Completing the square for a hindered plane rotor

(a) A plane rotor has H = −d²/dθ² + V with V = (1/4) cos 2θ, on 2π-periodic functions and in units of its rotational constant. E₀ is its lowest energy. Bound E₀ from below by factorizing H, and from above by a trial state.
(b) As in (a), with V = cos 2θ.

Bounds are rounded outwards (lower ones down, upper ones up). Gaps, and the percentages by which bounds miss, come from the rounded numbers as printed.

(a) The ground state has no node, so work among states even in θ. With c = cos θ ∈ [−1, 1], V = c²/2 − 1/4.

For real W(θ), integrating ‖ψ′ + Wψ‖² by parts gives H = A†A + U, with A = d/dθ + W and U = V + W′ − W². As A†A ≥ 0, E₀ ≥ inf U, and a number lies under U if the difference can be written with no negative term.

With W = ac sin θ, U = a²c⁴ + (−a² + 2a + 1/2)c² − a − 1/4, and inf U is largest near a = −0.246. For W = −(c/4) sin θ,
  W′ = 1/4 − c²/2 and W² = c²/16 − c⁴/16
  U = c⁴/16 − c²/16
  U + 1/64 = c⁴/16 − c²/16 + 1/64 = (1/16)(c² − 1/2)² ≥ 0
so E₀ ≥ −1/64 > −0.01563.

Upper bound. The mean energy of any trial state is at least E₀. Take ψ = 1 − c²/8, so that ψ′ = (c/4) sin θ. Averaging over the normalized measure, ⟨cⁿ⁺²⟩/⟨cⁿ⟩ = (n + 1)/(n + 2) and odd moments vanish, so ⟨c²⟩ = 1/2, ⟨c⁴⟩ = 3/8 and ⟨c⁶⟩ = 5/16. Then
  norm = ⟨c⁴/64 − c²/4 + 1⟩ = 3/512 − 1/8 + 1 = 451/512
  kinetic = ⟨−c⁴/16 + c²/16⟩ = −3/128 + 1/32 = 1/128
  potential = ⟨c⁶/128 − 33c⁴/256 + 9c²/16 − 1/4⟩ = 5/2048 − 99/2048 + 9/32 − 1/4 = −15/1024
and E₀ ≤ (1/128 − 15/1024)/(451/512) = −7/902 < −0.00776.

So −0.01563 ≤ E₀ ≤ −0.00776, a gap of 3.3% of the zero-point energy (0.242). Numerically (uncertified) E₀ ≈ −0.007799. On the same scale the lower bound misses it by 3.2%, and the upper by 0.016%. In the numerical state, ⟨A†A⟩ makes up under 1% of E₀ + 1/64 and ⟨U + 1/64⟩ the rest.

(b) With c = cos θ ∈ [−1, 1], V = 2c² − 1.

With W = ac sin θ, U = a²c⁴ + (−a² + 2a + 2)c² − a − 1, and inf U is largest near a = −0.862. For W = −(4c/5) sin θ,
  W′ = 4/5 − 8c²/5 and W² = 16c²/25 − 16c⁴/25
  U = 16c⁴/25 − 6c²/25 − 1/5
  U + 9/40 = 16c⁴/25 − 6c²/25 + 1/40 = (16/25)(c² − 3/16)² + 1/400 ≥ 0
so E₀ ≥ −9/40 = −0.225.

Upper bound. Take ψ = 1 − 2c²/5, so that ψ′ = (4c/5) sin θ. Averaging over the normalized measure, ⟨cⁿ⁺²⟩/⟨cⁿ⟩ = (n + 1)/(n + 2) and odd moments vanish, so ⟨c²⟩ = 1/2, ⟨c⁴⟩ = 3/8 and ⟨c⁶⟩ = 5/16. Then
  norm = ⟨4c⁴/25 − 4c²/5 + 1⟩ = 3/50 − 2/5 + 1 = 33/50
  kinetic = ⟨−16c⁴/25 + 16c²/25⟩ = −6/25 + 8/25 = 2/25
  potential = ⟨8c⁶/25 − 44c⁴/25 + 14c²/5 − 1⟩ = 1/10 − 33/50 + 7/5 − 1 = −4/25
and E₀ ≤ (2/25 − 4/25)/(33/50) = −4/33 < −0.1212.

So −0.2250 ≤ E₀ ≤ −0.1212, a gap of 12% of the zero-point energy (0.878). Numerically (uncertified) E₀ ≈ −0.12177. On the same scale the lower bound misses it by 12%, and the upper by 0.065%. In the numerical state, ⟨A†A⟩ makes up 4% of E₀ + 9/40 and ⟨U + 9/40⟩ the other 96%.